At which order in the interaction does each density-matrix bound fail? FNS with N–S at 2.7 Å, (6e, 6o)

The model geometry is Cs, with these bond lengths in Å: N–F 1.38; N–S 1.56. Angle: S–N–F 113°. From there N–S is set to 2.7 Å, the pieces moving rigidly. H is the Coulomb Hamiltonian of 6 electrons in the 6 active orbitals of a ¹A′ CASSCF/cc-pVDZ solution, with 13 inner orbitals (11 a′, 2 a″) kept full. The orbitals listed are the canonical Hartree–Fock orbitals of this H. This finite model is defined by its integrals in double precision, and its lower bounds say nothing about the continuum.

Orbitals (Cs labels; main atomic weights):
1 (a′): σ(N–F); F 2p 64%, N 2p 35%
2 (a′): N 2p
3 (a″): S 3pπ
4 (a′): S 3p
5 (a″): N 2pπ
6 (a′): σ*(N–F); N 2p 55%, F 2p 30%

The determinant Φ with occupations |222000⟩ lies at −551.0965 hartree. E is H's lowest singlet eigenvalue, in millihartree (mEh) from there, and −E will be called the correlation energy. Now let F be Φ's Fock operator and H(λ) = F + λ(H − F), with integrals again in double precision. E(λ) is its lowest singlet eigenvalue minus ⟨Φ|H(λ)|Φ⟩. How do the lower bounds on E(λ)/λ² depend on λ?

Energy bounds are rounded outwards (lower ones down, upper ones up). The gaps and percentages that follow come from the printed numbers, and are rounded up where marked ≤.

⟨H⟩ is linear in the one- and two-electron density matrices (the moments), so its minimum under conditions that every state obeys is a lower bound, here certified in interval arithmetic. The minimizing moments are called the optimum. With annihilators a, occupations n = a†a and their total N, ⟨B†B⟩ ≥ 0 for any linear combination B of monomials aa (D), a†a† (Q) or a†a (G). For aaa (T1) or a†aa (T2), the three-electron terms cancel in ⟨B†B + BB†⟩ ≥ 0. The moments are spin-invariant, and obey the sum rules ⟨X(N − 6)⟩ = ⟨XS_z⟩ = 0 for X = 1 or a†a.

The orbital energies are −835, −514, −382, −13, 15, 404 mEh. As λ → 0, E/λ² tends to the MP2 energy. In it, moving electrons i,j → a,b gives −c(x² + y² − xy)/Δ, with the repulsion integrals x = (i,a|j,b) and y = (i,b|j,a), the rise Δ in orbital energies, and c = 1, 2 or 4 orderings of the indices. The largest terms are:
1,1 → 6,6: (1,6|1,6) = 240, so −240²/2478 = −23.2
1,2 → 4,6: (1,4|2,6) = 4 and (1,6|2,4) = 24, so −4×(4² + 24² − 4×24)/1740 = −1.1
2,2 → 5,5: (2,5|2,5) = 34, so −34²/1058 = −1.1
3,3 → 4,4: (3,4|3,4) = 26, so −26²/738 = −0.9
2,2 → 4,4: (2,4|2,4) = 29, so −29²/1002 = −0.8
2,2 → 6,6: (2,6|2,6) = 29, so −29²/1836 = −0.5
2,3 → 4,5: (2,4|3,5) = −9 and (2,5|3,4) = 0, so −4×(9² + 0² − 9×0)/898 = −0.4
From unrounded integrals, all terms add up to −28.54 (uncertified).

Bounds on E/λ², from above by the numerically exact full-CI state Ψ, with each gap as a share of that correlation energy. Pauli caps each spin orbital at one electron, and – was not solved. At λ = 1 and 2, the lowest state is no longer one that resembles Φ.
λ | weight of Φ | upper | D+Pauli | DQ | DG | DQG | DQG+T1 | DQG+T1+T2
1/32 | 0.99999 | −28.8870 | −33248 (114997%) | −72.6 (151%) | −30.577 (5.9%) | −29.863 (3.4%) | −29.0070 (0.42%) | –
1/16 | 0.99994 | −29.2430 | −16894 (57671%) | −73.1 (150%) | −31.016 (6.1%) | −30.245 (3.4%) | −29.3640 (0.41%) | –
1/8 | 0.9998 | −29.9922 | −8683 (28851%) | −74.6 (149%) | −31.953 (6.5%) | −31.065 (3.6%) | −30.1191 (0.42%) | −29.9924 (≤ 0.00067%)
1/4 | 0.9989 | −31.6644 | −4574 (14345%) | −80.2 (153%) | −34.11 (7.7%) | −32.981 (4.2%) | −31.8199 (0.49%) | −31.6650 (0.0019%)
1/2 | 0.9933 | −36.0626 | −2665 (7290%) | −205.8 (471%) | −40.19 (11%) | −38.38 (6.4%) | −36.360 (0.82%) | −36.0691 (0.018%)
1 | 0.008 | −212.248 | −1752 (725%) | −1022 (382%) | −221.03 (4.1%) | −219.43 (3.4%) | −213.519 (0.60%) | −212.607 (0.17%)
2 | 0.000 | −487.6964 | −1260 (158%) | −940 (93%) | −491.85 (0.85%) | −488.669 (0.20%) | −487.7287 (0.0066%) | −487.6985 (0.00043%)
−1/2 | 0.9974 | −24.2218 | −3478 (14259%) | −80.8 (234%) | −25.809 (6.6%) | −25.102 (3.6%) | −24.460 (0.98%) | −24.2253 (0.014%)
−1 | 0.990 | −21.5259 | −2126 (9776%) | −187.0 (769%) | −25.60 (19%) | −24.05 (12%) | −22.129 (2.8%) | −21.5795 (0.25%)
seconds at λ = 1 | – | – | 0.03 | 0.04 | 0.05 | 0.08 | 0.2 | 0.7

If a gap in E goes as λᵖ, then doubling λ multiplies the gap in E/λ² by 2ᵖ⁻².
conditions | λ | p
D+Pauli | 1/32 to 1/16 | 2 + log₂(16864.757/33219.113) = 1.0
DQ | 1/32 to 1/16 | 2 + log₂(43.857/43.713) = 2.0
DG | 1/32 to 1/16 | 2 + log₂(1.773/1.690) = 2.1
DQG | 1/32 to 1/16 | 2 + log₂(1.002/0.976) = 2.0
DQG+T1 | 1/32 to 1/16 | 2 + log₂(0.1210/0.1200) = 2.0
To judge by these couplings: D+Pauli fails already at first order; DQ, DG, DQG and DQG+T1 get the second-order (MP2) term wrong; DQG+T1+T2 is too tight to measure.

An eigenvalue is the least value of a condition's mean square over B with coefficients of norm 1. These are uncertified, like the moments below (– if above −10⁻⁵).
λ | 1/8 | 1/4 | 1/2 | 1 | 2 | −1/2 | −1
G at the DQ optimum | −0.0043 | −0.022 | −0.76 | −1.5 | −2.0 | −0.051 | −1.0
T1 at the DQG optimum | −0.00002 | −0.00015 | −0.0011 | −0.055 | −0.0084 | −0.00021 | −0.0034
T2 at the DQG optimum | −0.00003 | −0.00023 | −0.0017 | −0.092 | −0.017 | −0.00032 | −0.0084

At λ = 1/4, the DQ optimum violates G, for example on orbital 1 [σ(N–F)]. For B = a†₁↑a₁↓, B†B = (1−n₁↑)n₁↓ = n₁↓ − n₁↑n₁↓ has the rounded mean 0.0000 in Ψ, but −0.0013 in that optimum.

At λ = 1/4, the DQG optimum violates T1, for example on orbitals 1 [σ(N–F)], 2 [N 2p] and 6 [σ*(N–F)]. Take B₁ = a₆↑a₂↓a₂↑ and B₂ = a₆↑a₁↓a₁↑ (braces are anticommutators).
rounded mean of | Ψ | DQG
{B₁†, B₁} = n₂↑n₂↓n₆↑ + (1−n₂↑)(1−n₂↓)(1−n₆↑) = 1 − n₂↑ − n₂↓ − n₆↑ + n₂↑n₂↓ + n₂↑n₆↑ + n₂↓n₆↑ | 0.00087 | 0.00086
{B₂†, B₂} = n₁↑n₁↓n₆↑ + (1−n₁↑)(1−n₁↓)(1−n₆↑) | 0.00003 | 0.00000
{B₁†, B₂} = [n₆↑ + (1−n₆↑)]a†₂↑a†₂↓a₁↓a₁↑ = a†₂↑a†₂↓a₁↓a₁↑ | 0.00014 | 0.00023
In the last column B₂ has a mean square of about zero, which by Cauchy–Schwarz leaves no room for such a cross term. For B = B₁ − 3B₂, ⟨B†B + BB†⟩ = 0.00086 + 9×0.00000 − 6×0.00023 = −0.00052, against 0.00030 in Ψ.

At λ = 1/4, the DQG optimum violates T2, for example on orbitals 1 [σ(N–F)], 2 [N 2p] and 6 [σ*(N–F)]. Take B₁ = a†₁↓a₆↑a₂↑ and B₂ = a†₂↓a₆↑a₁↑.
rounded mean of | Ψ | DQG
{B₁†, B₁} = (1−n₁↓)n₂↑n₆↑ + n₁↓(1−n₂↑)(1−n₆↑) = n₁↓ − n₁↓n₂↑ − n₁↓n₆↑ + n₂↑n₆↑ | 0.00089 | 0.00085
{B₂†, B₂} = n₁↑(1−n₂↓)n₆↑ + (1−n₁↑)n₂↓(1−n₆↑) | 0.00003 | 0.00000
{B₁†, B₂} = −[n₆↑ + (1−n₆↑)]a†₂↑a†₂↓a₁↓a₁↑ = −a†₂↑a†₂↓a₁↓a₁↑ | −0.00014 | −0.00023
In the last column B₂ has a mean square of about zero, which by Cauchy–Schwarz leaves no room for such a cross term. For B = B₁ + 3B₂, ⟨B†B + BB†⟩ = 0.00085 + 9×0.00000 − 6×0.00023 = −0.00053, against 0.00032 in Ψ.

At λ = 2, the DQ optimum violates G, for example on orbitals 4 [S 3p] and 5 [N 2pπ]. For B = a†₅↑a₄↓, B†B = n₄↓(1−n₅↑) = n₄↓ − n₄↓n₅↑ has the mean 0.010 in Ψ, but −0.727 in that optimum.

At λ = −1, the DG optimum violates Q, for example on orbitals 1 [σ(N–F)], 5 [N 2pπ] and 6 [σ*(N–F)]. Take B₁ = a†₆↑a†₆↓, B₂ = a†₅↑a†₅↓ and B₃ = a†₁↑a†₁↓.
rounded mean of | Ψ | DG
B₁†B₁ = (1−n₆↑)(1−n₆↓) = 1 − n₆↑ − n₆↓ + n₆↑n₆↓ | 0.9941 | 0.9912
B₂†B₂ = (1−n₅↑)(1−n₅↓) = 1 − n₅↑ − n₅↓ + n₅↑n₅↓ | 0.9988 | 0.9894
B₃†B₃ = (1−n₁↑)(1−n₁↓) = 1 − n₁↑ − n₁↓ + n₁↑n₁↓ | 0.0051 | 0.0053
B₁†B₂ = a₆↓a₆↑a†₅↑a†₅↓ = a†₅↑a†₅↓a₆↓a₆↑ | 0.0007 | 0.0031
B₁†B₃ = a₆↓a₆↑a†₁↑a†₁↓ = a†₁↑a†₁↓a₆↓a₆↑ | 0.0707 | 0.0753
B₂†B₃ = a₅↓a₅↑a†₁↑a†₁↓ = a†₁↑a†₁↓a₅↓a₅↑ | 0.0076 | 0.0547
For B = B₁ + B₂ − 12B₃, the last column gives ⟨B†B⟩ = 0.9912 + 0.9894 + 144×0.0053 + 2×0.0031 − 24×0.0753 − 24×0.0547 = −0.3700, against 0.8495 in Ψ.

The DQ gap is 92 times the DG gap with repulsion (λ = 1), and 41 times it with attraction (λ = −1).